Boundary terms in a cluster bound for the site-dependent Hubbard model on a two-dimensional net with 12-rings and six sites per cell at n = 11/12

Spin-½ electrons move on an infinite two-dimensional lattice with sites A, B, C, D, E and F in each cell. Each cell's bonds, with the far end's cell offset in brackets, are of three types:
  α: A–B, A–C
  β: C–F, E–B(1,0), E–B(0,1), F–C(1,1)
  γ: D–E, D–F
Coordination numbers are 2 for A and D, and 3 for B, C, E and F.

  H = −Σ_bonds t T_ij + Σ_sites U d_i,

with T_ij = Σ_σ (c†_iσ c_jσ + h.c.), n_i = n_i↑ + n_i↓ and d_i = n_i↑ n_i↓. Here t = 1; U = −2 on A, E and F; U = 8 on B, C and D. There are n = 11/12 electrons per site, or 11/2 per cell, and e is the ground-state energy per site.

Take the clusters I = C00 D00 F00 C11 and II = E01 E10 A11 B11, with sites numbered 1 to 4 in that order. Sites are named by position, so B10 is site B of cell (1,0). Which equalities between the means of equivalent operators raise their lower bound on e most, starting from equal weights?

Bounds are rounded outwards (lower ones down, upper ones up). Gaps and percentages come from the printed numbers.

Averaging a ground state over the lattice's symmetries keeps its energy and gives equivalent terms equal means. The equivalent sites are B ~ C and E ~ F. So if a cluster operator h has the same total coefficient, for each type of term, as one cell of H − μ Σ n_i, then 6e − 5.5μ = ⟨h⟩, which is at least the lowest level λ of h over all sectors of particle number and Sᶻ. Each bound has its own best μ, and a cluster's means refer to a mixture of the lowest states of h with the right density. Cluster I has the bonds β 13 34, γ 23. Cluster II has the bonds α 34, β 14 24. Equal weights on all their symmetric copies give
  h on I = −(T_13 + T_34) − 2 T_23 + (16/3)(d_1 + d_4) + 8 d_2 − (4/3) d_3 − μ[(2/3)(n_1 + n_3 + n_4) + n_2],
  h on II = −2 T_34 − (T_14 + T_24) − 2 d_3 + (16/3) d_4 − (4/3)(d_1 + d_2) − μ[n_3 + (2/3)(n_1 + n_2 + n_4)],
and, adding the two λ, e ≥ −2.0410 at μ ≈ −1.08. The largest sector has 36 states. Some of the means that should agree are (uncertified)
  d_1 in I 0.002, d_4 in II 0.050;
  d_3 in I 0.426, d_1 in II 0.743;
  T_13 in I 0.929, T_14 in II 0.714;
  n_1 in I 0.171, n_4 in II 0.552;
  n_3 in I 1.300, n_1 in II 1.587.

Upper bounds come from trial states. Uncorrelated sites, filled at random so as to minimize just the on-site terms, have energy −11/12. A BCS state (on-site pair amplitudes up to 0.32) gives e ≤ −1.6308. Separate strips holding 7/8 of the bonds, in matrix-product states of bond dimension 50, give e ≤ −1.5991. A gap is the distance from a lower bound to −1.6308, relative to the energy −11/12 + 1.6308 ≈ 0.7141 gained over the uncorrelated sites.

If operators O₁ and O₂ are equivalent in the lattice, a multiple of O₁ − O₂ may be added to h, and the best one forces ⟨O₁⟩ = ⟨O₂⟩. Below, operators are averaged over the permutations generated by (1 4) in I, and by (1 2) in II. We write S_i for the spin at i, P_ij = c†_i↑ c†_i↓ c_j↓ c_j↑ + h.c. and X_ij = Σ_σ (c†_iσ c_jσ + h.c.) n_i,−σ. For the five types of operator whose means disagree most, among simple ones on up to three orbitals, imposing just the most violated relation gives
  n_1 n_4 in II − n_1 n_3 in I, with mean 0.715: e ≥ −1.9419;
  n_4 in II − n_1 in I, with mean 0.381: e ≥ −1.9633;
  n_4 d_1 in II − n_1 d_3 in I, with mean 0.359: e ≥ −1.9224;
  d_1 in II − d_3 in I, with mean 0.317: e ≥ −1.9802;
  n_1 in II − n_3 in I, with mean 0.287: e ≥ −2.0122.
Each step below makes such trials and keeps the best, reoptimizing all coefficients. An arrow is a translation, and ~ another symmetry.
step | O₁ | O₂ | their sites | ⟨O₁⟩, ⟨O₂⟩ before | both after | lower bound | its rise as a share of the starting gap
1 | n_4 d_1 in II | n_1 d_3 in I | B11 E01 ~ C00 F00 | 0.359, 0.000 | 0.156 | −1.9224 | 29%
2 | d_4 in II | d_1 in I | B11 ~ C00 | 0.033, 0.005 | 0.012 | −1.9072 | 3.7%
3 | T_13 in I | T_14 in II | C00 F00 ~ E01 B11 | 0.867, 0.709 | 0.794 | −1.9013 | 1.4%
4 | n_3 in I | n_1 in II | F00 ~ E01 | 1.415, 1.233 | 1.338 | −1.8942 | 1.7%
5 | d_1 in II | d_3 in I | E01 ~ F00 | 0.587, 0.460 | 0.459 | −1.8703 | 5.8%
6 | n_1 n_4 in II | n_1 n_3 in I | E01 B11 ~ C00 F00 | 0.442, 0.341 | 0.446 | −1.8527 | 4.3%
7 | S_1·S_3 in I | S_1·S_4 in II | C00 F00 ~ E01 B11 | −0.060, −0.086 | −0.073 | −1.8467 | 1.5%
8 | P_13 in I | P_14 in II | C00 F00 ~ E01 B11 | 0.067, 0.055 | 0.056 | −1.8466 | 0.02%
9 | X_13 in I | X_41 in II | C00 F00 ~ B11 E01 | 0.112, 0.107 | 0.108 | −1.8466 | 0%

At step 2 the largest mismatch, 0.180 between n_3 in I and n_1 in II, would have gained 0.0070, against 0.0152 for the one kept. Steps 1, 6, 7, 8 and 9 bring in operators that h did not contain. Rounded to three decimals, the final certificate, at μ = −1.148, adds to h
  −1.03(n_4 d_1 in II − n_1 d_3 in I) + 10.679(d_4 in II − d_1 in I) + 1.225(T_13 in I − T_14 in II) + 2.053(n_3 in I − n_1 in II) + 2.934(d_1 in II − d_3 in I) + 1.463(n_1 n_4 in II − n_1 n_3 in I) + 2.445(S_1·S_3 in I − S_1·S_4 in II) + 0.08(P_13 in I − P_14 in II) + 0.066(X_13 in I − X_41 in II).
With 0, 1, 2, … electrons the lowest levels are about 0.00, −0.28, −1.141, −1.142, −1.142, −1.109, −1.127, 1.43, 10.92 on I; 0.00, −2.57, −3.623, −3.589, −3.624, −3.624, −3.624, 1.69, 20.85 on II. The proved minima give e ≥ [−1.1423 − 3.6238 − 1.148 × 5.5]/6 ≥ −1.8467. A separate certificate, not shown, has less rounded coefficients, and its own minima over all particle numbers give −1.8466.

Optimizing the weights of H's terms imposes 5 relations and gives −1.8592. Whole families, with Y_ij = Σ_σ (c†_iσ c_jσ + h.c.)(n_i,−σ − n_j,−σ)², add to that:
family | more relations | lower bound | share of that gap closed
+ S_i·S_j | 1 | −1.8496 | 4.2%
+ X_ij | 2 | −1.8538 | 2.4%
+ n_i n_j | 1 | −1.8551 | 1.8%
+ n_i d_j | 2 | −1.8565 | 1.2%
+ Y_ij | 1 | −1.8568 | 1.1%
+ d_i d_j | 1 | −1.8577 | 0.7%
+ P_ij | 1 | −1.8580 | 0.5%
+ the families on up to two orbitals together | 9 | −1.8464 | 5.6%
The single families' largest mismatches at the optimized weights are S_1·S_3 in I −0.055 against S_1·S_4 in II −0.088; X_14 in II 0.583 against X_31 in I 0.506; n_1 n_4 in II 0.446 against n_1 n_3 in I 0.395; n_4 d_1 in II 0.134 against n_1 d_3 in I 0.119; Y_14 in II 0.606 against Y_13 in I 0.546; d_1 d_4 in II 0.003 against d_1 d_3 in I 0.000; P_13 in I 0.092 against P_14 in II 0.055.
The last row took 0.2 s from a warm start, and the nine chosen relations reach 99.9% of its gain over their starting point.

The gap 0.2156 of the best bound splits among the terms of H by the difference of their uncertified means:
term | coefficient per site | mean in the bound | in the best trial state | part of the gap
d_i on A | −1/3 | 0.7347 | 0.6184 | 0.039
d_i on B and C | 8/3 | 0.0130 | 0.0222 | 0.025
d_i on D | 4/3 | 0.0132 | 0.0153 | 0.003
d_i on E and F | −2/3 | 0.4744 | 0.6630 | −0.126
T_ij on α bonds | −1/3 | 0.9730 | 0.7468 | 0.075
T_ij on β bonds | −2/3 | 0.8430 | 0.7836 | 0.040
T_ij on γ bonds | −1/3 | 1.3530 | 0.8733 | 0.160

Result: −1.8464 ≤ e ≤ −1.6308, a gap of 30%. The lower bound comes from adding the families on up to two orbitals together, by a separate certificate that is not shown.